Magnetization steps of spins 1 on a ring of 13 with third-neighbour bonds

All 13 sites have spin s = 1. H = Σ J Sᵢ·Sⱼ over 26 bonds:
J = 1 on the path 1–2–…–13, 1–4, 1–11, 1–13, 2–5, 2–12, 3–6, 3–13, 4–7, 5–8, 6–9, 7–10, 8–11, 9–12, 10–13
Bound the lowest energy E(S) of each total spin. With M the total Sᶻ, which M are provably the ground state's in H − hM?

Bounds on E(S) are rounded outwards (lower ones down, upper ones up), and the largest ε is rounded up. Gaps, steps and percentages come from the printed numbers.

The polarized state has E(13) = 26×1 = 26. A magnon Σ uᵢS⁻ᵢ lowers this by ε if εuᵢ = Σⱼ J sⱼ(uᵢ − uⱼ). Here Σⱼ J sⱼ is 4 on every site, which leads to ε(ε⁶ − 26ε⁵ + 273ε⁴ − 1482ε³ + 4381ε² − 6669ε + 4069)² = 0. The largest ε is just under 7.439 (2-fold). With each spin split into 2s spins 1/2, magnons are bosons whose hard cores and SᶻSᶻ repulsion (J > 0) only raise the energy, so E(13 − k) ≥ 26 − 7.439k, and ε is the saturation field.

For S = 5, split H − 4M into solvable pieces and their symmetry images, whose minima add up to a lower bound. S(A) sums the spins on the sites A, and a ⊗ b → c gives the sizes of two spins and of their sum. M′ is a piece's own M:
  0.5 S(1,3)·S(4,13) − M′ is least at 2 ⊗ 2 → 1: 0.5×(−5) − 1×1 = −3.5 [13 images]
Bonds in several pieces get their full J: 2×0.5 = 1 on 1–2, 1–4 (and bonds equivalent by symmetry). The pieces' fields total 4×1 = 4 on every site. The sum is −13×3.5 = −45.5, so at M = S, E(S) ≥ −45.5 + 4S.

A moment bound minimizes ⟨H⟩ requiring only ⟨O†O⟩ ≥ 0 for spin polynomials O of a given degree (at degree 3, scalars and vectors on connected sites), and that S² acts as S(S+1) in the moments used. From degree 2 it also uses two facts about a sector's lowest state: ⟨[H, Sᵢ·Sⱼ×Sₖ]⟩ = 0, and ⟨[O, [H, O]]⟩ ≥ 0 for O = Σ c Sᵢ·Sⱼ. At S = 5 the sizes are 6 (<0.1 s), 153 (0.2 s) and 1349 (5 s) moments. Certified bounds on E(S), with the pieces retuned for each S:
S | multiplets | magnons ≥ | pieces ≥ | degree 1 ≥ | degree 2 ≥ | degree 3 ≥ | trial ≤
12 | 12 | 18.561 | 18.000 | −0.073 | 18.208 | 18.553 | 18.562
11 | 78 | 11.122 | 10.000 | −6.940 | 11.012 | 11.311 | 11.609
10 | 351 | 3.683 | 2.000 | −13.234 | 4.400 | 4.744 | 5.189
9 | 1209 | −3.756 | −4.500 | −18.956 | −1.626 | −1.239 | −0.687
8 | 3354 | −11.195 | −10.500 | −24.106 | −7.065 | −6.651 | −6.011
7 | 7722 | −18.634 | −16.500 | −28.684 | −11.912 | −11.484 | −10.777
6 | 15,015 | −26.073 | −21.500 | −32.690 | −16.164 | −15.732 | −14.981
5 | 24,882 | −33.512 | −25.500 | −36.123 | −19.816 | −19.386 | −18.621
4 | 35,178 | −40.951 | −29.500 | −38.984 | −22.856 | −22.437 | −21.694
3 | 42,042 | −48.390 | −32.500 | −41.273 | −25.264 | −24.870 | −24.203
2 | 41,262 | −55.829 | −32.500 | −42.990 | −27.049 | −26.675 | −26.148
1 | 30,537 | −63.268 | −32.500 | −44.134 | −28.224 | −27.854 | −27.533
0 | 11,298 | −70.707 | −32.500 | −44.706 | −28.800 | −28.415 | −28.370

Relative to the spectrum's width, about 26 + 28.37 = 54.37, the worst gaps to the trial energies are 78% for magnons (at S = 0), 15% for pieces (at S = 3), 34% for degree 1 (at S = 12), 2.2% for degree 2 (at S = 5) and 1.4% for degree 3 (at S = 5).

M = S is lowest wherever its trial energy − hS is below the lower bound − hS′ of every other spin S′. That proves these steps below saturation:
  M = 0 between h = 0 and −27.854 + 28.37 = 0.516
  M = 11 between h = 11.609 − 4.744 = 6.865 and 18.561 − 11.609 = 6.952
  M = 12 between h = 18.562 − 11.311 = 7.251 and 26 − 18.562 = 7.438
The widest of these, at M = 0, spans 6.9% of the saturation field. The table leaves M = 1, 2, 3, 4, 5, 6, 7, 8, 9 and 10 undecided.